Bounds on the magnetization of the Hubbard model on the two-leg ladder with flux π at n = 1

Spin-½ electrons move on an infinite one-dimensional lattice with sites A and B in each cell. Each cell's bonds, with the far end's cell offset in brackets, are of two types:
  α: A–A(1), with t = 1; B–B(1), with t = −1
  β (rungs): A–B, with t = 0.5
Each site has three bonds.

  H = −Σ_bonds t T_ij + Σ_sites (U/2) q_i²,

with T_ij = Σ_σ (c†_iσ c_jσ + h.c.) and q_i = n_i − 1. Here U = 4. There is n = 1 electron per site. Let m be twice the total Sᶻ per site, and e(m) the lowest energy per site at that m. How large can m be in a ground state, with and without a field term −b m?

Bounds are rounded outwards (lower ones down, upper ones up), the lines' intercepts down and trial values Φ up. Percentages come from the printed numbers, and the percentage of saturation is rounded up.

Lower bounds come from Anderson's argument. In a symmetry-averaged state equivalent terms have equal means, so one cell of H − 2bSᶻ has the same mean as any cluster operator h with the same total coefficient for each type of term. That mean is at least the lowest level of h over all particle numbers. All sites are equivalent. Symmetries may change signs of c, so within a type a hopping on a bond of opposite t counts with a minus sign. The coefficients are optimized on the sites A0 B0 A1 B1, and then on A0 B0 A1 B1 A2 B2 A3, there with T_ij and S_i·S_j allowed on further pairs (S_i the spin at i), in 5 s a point. Sites are named by position, so B1 is site B of cell 1. Upper bounds are from matrix-product states of bond dimension up to 56. The gap between the two is given relative to the energy 0.644 that the lowest trial state gains over uncorrelated sites, filled at random so as to minimize just the on-site terms. These have energy 0.

At m = 1/4, with sites numbered from 1 as listed, the coefficients on four sites, at b = 1.272, round to
  h = −T_13 + T_24 − 0.5(T_12 + T_34)/2 + 2(q_1² + q_3²)/2 + 2(q_2² + q_4²)/2 − 2.544(Sᶻ_1 + Sᶻ_3)/2 − 2.544(Sᶻ_2 + Sᶻ_4)/2.
With 0, 1, 2, … electrons the lowest levels are about 4.00, 1.33, −1.33, −1.97, −2.564, −1.97, −1.33, 1.33, 4.00. The proved minimum gives e ≥ [−2.5638 + 1.272 × 0.5]/2 ≥ −0.964.

At m = 3/4, the coefficients on four sites, at b = 1.29, round to
  h = −T_13 + T_24 − 0.5(T_12 + T_34)/2 + 2(q_1² + q_3²)/2 + 2(q_2² + q_4²)/2 − 2.58(Sᶻ_1 + Sᶻ_3)/2 − 2.58(Sᶻ_2 + Sᶻ_4)/2.
The levels are about 4.00, 1.32, −1.35, −1.98, −2.581, −1.98, −1.35, 1.32, 4.00. The proved minimum gives e ≥ [−2.5813 + 1.29 × 1.5]/2 ≥ −0.324. A separate certificate, not shown, has less rounded coefficients, and its own minimum over all particle numbers gives −0.323.

The table's other lower bounds, including all those on 7 sites, come from separate certificates that are not shown. Unless stated otherwise, what follows uses the better lower bound in each row. Full polarization is m = 1. Each certificate holds at every m, as a line of slope b below e(m).
m | lower bound, 4 sites | lower bound, 7 sites | upper bound | gap | the better bound's line
0 | −1.282 | −0.741 | −0.644 | 15% | −0.741
1/4 | −0.964 | −0.666 | −0.563 | 16% | −0.802 + 0.542m
1/3 | −0.858 | −0.615 | −0.520 | 15% | −0.836 + 0.662m
1/2 | −0.646 | −0.489 | −0.414 | 12% | −0.944 + 0.909m
2/3 | −0.431 | −0.331 | −0.287 | 6.8% | −0.975 + 0.966m
3/4 | −0.323 | −0.249 | −0.218 | 4.8% | −0.993 + 0.992m
The fully polarized state is a single product state, with e(1) = 0 exactly.

Without a field, no line may lie above a trial energy at the ground state's m. Here the state with m = 0 reaches −0.644, so m ≤ (−0.644 + 0.836)/0.662 ≤ 0.30. That is 30% of saturation at most. The lattice is bipartite with equal sublattices and half filled, so by Lieb's theorem finite periodic samples of even length have singlet ground states. By convexity and spin reversal e(0) is the minimum, so full polarization costs at least 0.000 + 0.644 = 0.644 and at most 0.000 + 0.741 = 0.741 per site. To beat the state with m = 3/4, saturation needs b ≥ (0.000 + 0.218)/0.25 ≥ 0.872.

In a field, m minimizes e − bm. A line a + sm and a trial value Φ of e − bm then require a + (s − b)m ≤ Φ.
  At b = 0.2 the state with m = 0 reaches −0.644, so m ≤ (−0.644 + 0.836)/(0.662 − 0.2) ≤ 0.42.
  At b = 0.4 the state with m = 1/4 reaches −0.663, so m ≤ (−0.663 + 0.975)/(0.966 − 0.4) ≤ 0.56.
  At b = 0.6 the state with m = 1/3 reaches −0.720, so m ≤ (−0.720 + 0.993)/(0.992 − 0.6) ≤ 0.70.
  At b = 0.8 the state with m = 2/3 reaches −0.820, so m ≥ (−0.820 + 0.741)/(0 − 0.8) ≥ 0.09 and m ≤ (−0.820 + 0.993)/(0.992 − 0.8) ≤ 0.91.

Convexity also brackets the field that holds a given m between chords (lower limits under 0.01 are left out):
  m = 1/4: b ≤ (0.000 + 0.666)/0.75 ≤ 0.89
  m = 1/3: b ≥ (−0.615 + 0.644)/(1/3) ≥ 0.08 and b ≤ (0.000 + 0.615)/(2/3) ≤ 0.93
  m = 1/2: b ≥ (−0.489 + 0.644)/0.5 ≥ 0.31 and b ≤ (0.000 + 0.489)/0.5 ≤ 0.98
  m = 2/3: b ≥ (−0.331 + 0.520)/(1/3) ≥ 0.56 and b ≤ (0.000 + 0.331)/(1/3) ≤ 1.00
  m = 3/4: b ≥ (−0.249 + 0.414)/0.25 ≥ 0.66 and b ≤ (0.000 + 0.249)/0.25 ≤ 1.00